Ground-state phase diagram of the 4-state Potts model on the star lattice

The infinite star lattice has sites (0,−5), (−5,0), (5,0), (3,1), (1,3), (0,5), repeated with periods (4,4) and (−4,8), with metric R² = x² + xy + y². Each site has one of 4 colours s, and H = Σ J δ(sᵢ, sⱼ), counting each pair once, with couplings labelled by symmetry class.

class | R² | example | pairs per site
1 | 3 | (5,0) to (3,1) | 1
2 | 4 | (3,1) to (1,3) | 1/2
4 | 25 | (5,0) to (0,5) | 1

Bound the ground-state energy per site, E₀, for all real J₁, J₂ and J₄.

With spatial averages P = ⟨δ(sᵢ, sⱼ)⟩, the energy per site is E = J₁P₁ + (1/2)J₂P₂ + J₄P₄. An inequality that holds in every state of a small cluster can be averaged over all the cluster's symmetry images. That makes it a linear constraint on these moments in any configuration, periodic or not. Below, a, b, c, … are the values on a cluster's sites, in order, and brackets give the classes of their pairs.

On the 4-site cluster a (5,0), b (3,1), c (1,3), d (0,5) [ab, cd in class 1; bc in 2; da in 4], one of a = b, b = c, c = d, d ≠ a must fail. Their failure rates obey 2(1 − P₁) + (1 − P₂) + (P₄) ≥ 1, or L₁ = 2 − 2P₁ − P₂ + P₄ ≥ 0.
On the 4-site cluster a (1,3), b (0,5), c (5,0), d (3,1) [ab, cd in 1; da in 2; bc in 4], one of a = b, b = c, c = d, d ≠ a must fail. Their failure rates obey 2(1 − P₁) + (1 − P₄) + (P₂) ≥ 1, or L₂ = 2 − 2P₁ + P₂ − P₄ ≥ 0.

These, with the obvious P₁ ≥ 0, P₂ ≥ 0, 1 − P₂ ≥ 0, P₄ ≥ 0 and 1 − P₄ ≥ 0, enclose a polytope with 8 vertices. As E is linear, its least value at a vertex bounds E₀ from below.

vertex | k with Lₖ = 0 | P₁ | P₂ | P₄ | E
I | 1, 2 | 1 | 1 | 1 | (2J₁ + J₂ + 2J₄)/2
II | 1, 2 | 1 | 0 | 0 | J₁
III | – | 0 | 1 | 0 | J₂/2
IV | – | 0 | 0 | 0 | 0
V | 1 | 1/2 | 1 | 0 | (J₁ + J₂)/2
VI | – | 0 | 1 | 1 | (J₂ + 2J₄)/2
VII | – | 0 | 0 | 1 | J₄
VIII | 2 | 1/2 | 0 | 1 | (J₁ + 2J₄)/2

Periodic structures realize these:
I: colour 1 everywhere.
II: colour 1 where x − y ≡ 1 mod 3; otherwise colour 2 (6-site cell).
III: colour 1 where 4x − y ≡ 4, 8 mod 12; colour 2 for 1, 11; otherwise colour 3 (6-site cell).
IV: colour 1 where 5x + y ≡ 8, 20 mod 24; colour 2 for 1, 4, 17; colour 3 for 7, 16, 23; otherwise colour 4 (12-site cell).
V: colour 1 at (3,1), (1,3), (−3,4), (−1,4), (0,5), (0,7); colour 2 at (−1,−3), (−3,−1), (5,0), (7,0), (−4,1), (−4,3); otherwise colour 3, with periods (12,0), (0,12) (18-site cell).
VI: colour 1 where x ≡ 0, 5, 7 mod 12; colour 2 for 4, 9, 11; otherwise colour 3 (18-site cell).
VII: colour 1 at (−1,−3), (4,−3), (7,0), (−4,3), (1,3), (1,8); colour 2 at (0,−5), (5,−5), (−5,0), (5,0), (−5,5), (0,5); colour 3 at (3,−4), (−3,−1), (3,1), (8,1), (−3,4), (0,7); otherwise colour 4, with periods (8,8), (−8,16) (24-site cell).

No structure was found for VIII, so the bounds do not meet everywhere. At J₁ = −1, J₂ = 2, J₄ = −1, for example, VIII and VII give −3/2 ≤ E₀ ≤ −1, a gap of 25% of the range of the realized vertices' energies, −1 to 1. A structure found away from the vertices narrows this gap. A realized vertex is a ground state wherever no adjacent vertex (in brackets) is lower:
I: J₂ + 2J₄ ≤ 0 (II), J₁ + 2J₄ ≤ 0 (V), J₁ ≤ 0 (VI), J₁ + J₂ ≤ 0 (VIII).
II: J₂ + 2J₄ ≥ 0 (I), J₁ ≤ 0 (IV), J₂ ≥ J₁ (V), 2J₄ ≥ J₁ (VIII).
III: J₂ ≤ 0 (IV), J₁ ≥ 0 (V), J₄ ≥ 0 (VI).
IV: J₁ ≥ 0 (II), J₂ ≥ 0 (III), J₄ ≥ 0 (VII).
V: J₁ + 2J₄ ≥ 0 (I), J₁ ≥ J₂ (II), J₁ ≤ 0 (III).
VI: J₁ ≥ 0 (I), J₄ ≤ 0 (III), J₂ ≤ 0 (VII).
VII: J₄ ≤ 0 (IV), J₂ ≥ 0 (VI), J₁ ≥ 0 (VIII).

The last table starts from the box in which each moment has its own range, and admits the Lₖ by cluster size. It counts the region's vertices and those that a structure realizes. The searches whose results were kept took under 0.01 s, with candidate clusters and inequalities already listed.

inequalities | vertices | realized | relative volume
none | 8 | 6 | 1.20
up to 4 sites | 8 | 7 | 1.00